Quantum bond vibrations in an acyclic C₁₂H₁₄ skeleton

In a Su–Schrieffer–Heeger model without Coulomb terms, 12 π electrons in all, each of spin ½, move on 12 carbon atoms, bonded along 1–2–3–4–5–6–7, 3–11–12, 4–9–10, 5–8. The one-electron matrix h has −t on each of the 11 bonds, and each t is the coordinate of its own untruncated oscillator, with the potential (t − 1)²/κ and the quantum ω. In units of an unstrained bond's hopping, κ = 1 and ω = 0.05. Enclose the ground energy E, counted from the free oscillators' zero-point energy.

Bounds are rounded outwards (lower ones down, upper ones up), and both terms of a bond's energy are rounded so as to lower it. The tables' gaps come from the printed numbers.

At t = 1, det(x + h) = (x − 1)(x + 1)(x¹⁰ − 10x⁸ + 32x⁶ − 38x⁴ + 14x² − 1). The occupied Hückel levels are −2.244, −1.677, −1.257, −1.000, −0.693, −0.305, which before rounding give −14.351. A Lewis structure that doubles 1–2, 3–4, 5–8, 6–7, 9–10, 11–12, at t = 2, gives E ≤ −6·3 = −18.

At any geometry the electrons' energy is at least −tr|X|, with X = h − μ, and tr|X| ≤ tr(A + XA⁻¹X)/2 for every matrix A > 0. That is quadratic in the t's, so H lies above a set of softened harmonic oscillators. For μ = 0 and a diagonal A, each atom adds −A/2. A bond gains −ct², with c the mean of 1/A on its two atoms, and its ground energy is −c/(1 − κc) + (ω/2)(√(1 − κc) − 1).
A = 2.4, as in McClelland's bound, gives E ≥ −12·1.2 − 11(0.7143 + 0.006) = −22.3233. Better, take A = 1.9 on the five atoms with one bond, 2.5 on the four atoms with two bonds and 2.8 on the three atoms with three bonds:
four bonds of type 1–2: c = 44/95, 1 − κc = 51/95, energy −0.8628 − 0.0067
one bond of type 1–3: c = 235/532, 1 − κc = 297/532, energy −0.7913 − 0.0064
four bonds of type 2–3: c = 53/140, 1 − κc = 87/140, energy −0.6092 − 0.0053
two bonds of type 3–3: c = 5/14, 1 − κc = 9/14, energy −0.5556 − 0.005
So E ≥ −(5·1.9 + 4·2.5 + 3·2.8)/2 − 4·0.8695 − 1·0.7977 − 4·0.6145 − 2·0.5606 = −21.8049.

From above, relaxing the bonds to t = 1 + κp, with p the bond order, moves the levels to −3.46, −2.69, −2.21, −1.93, −1.49, −0.80, at an elastic cost of 5.483. From the unrounded levels, that determinant gives E ≤ −19.683, and mixing in states with one phonon and one electron–hole pair gives E ≤ −19.700 (10 ms). The unrounded levels' HOMO–LUMO gap goes from 0.611 to 1.602. The tables give upper minus lower bound relative to the upper bound's gain over Hückel, here 5.349. The choice A = |X|, with μ at the Fermi level, makes the inequality exact at one geometry. At the relaxed one its diagonal is 1.81, 2.27, 2.32, 2.30, 2.52, 2.25, 1.86, 1.68, 2.28, 1.80, 2.27, 1.81. The first two rows are worked above, and each later bound is a separate certificate with a full matrix A.
A | E ≥ | gap
a number | −22.3233 | 49%
by number of bonds | −21.8049 | 39%
|X| with every t ≈ 1.65 | no bound: the oscillators are unstable | undefined
|X| at the relaxed geometry | −19.782 | 1.5%
optimized (5 ms) | −19.781 | 1.5%

At the relaxed geometry the comparison potential touches the true one and is convex, so for classical nuclei that geometry is the global minimum (to 10⁻⁶ in energy). The optimized A leaves frequencies of 0.47, 0.52, 0.54, 0.55, 0.62, 0.64, 0.72, 0.75, 0.76, 0.78, 0.79 times ω. Against the determinant it loses 0.098, 0.64% of that in the potential's minimum and 99.36% in zero-point energy, while the phonon admixture gains 0.017. Uncertified:
bonds | Hückel p | relaxed t | mean t in the lower bound
1–2, 9–10, 11–12 | 0.88 | 1.93 | 1.93
2–3, 3–11 | 0.45 | 1.35 | 1.35
3–4 | 0.64 | 1.78 | 1.76
4–5 | 0.41 | 1.33 | 1.34
4–9 | 0.46 | 1.35 | 1.36
5–6 | 0.41 | 1.30 | 1.31
5–8 | 0.80 | 1.89 | 1.88
6–7 | 0.91 | 1.95 | 1.95

one change | range of relaxed t | E ≥, relaxed A | E ≥, optimized A | E ≤ | gap
ω = 0.03 | as above | −19.742 | −19.742 | −19.693 | 0.92%
ω = 0.3 | as above | −20.272 | −20.251 | −19.777 | 8.7%
ω = 0.5 | as above | −20.664 | −20.610 | −19.831 | 14%
ω = 1 | as above | −21.645 | −21.457 | −19.944 | 27%
κ = 0.1 | 1.04 to 1.09 | −14.884 | −14.884 | −14.871 | 2.5%
κ = 0.2 | 1.08 to 1.18 | −15.419 | −15.419 | −15.396 | 2.2%
κ = 0.3 | 1.11 to 1.28 | −15.957 | −15.956 | −15.923 | 2.1%
κ = 1.2 | 1.35 to 2.15 | −20.894 | −20.893 | −20.803 | 1.4%
κ = 1.5 | 1.40 to 2.44 | −22.577 | −22.576 | −22.474 | 1.3%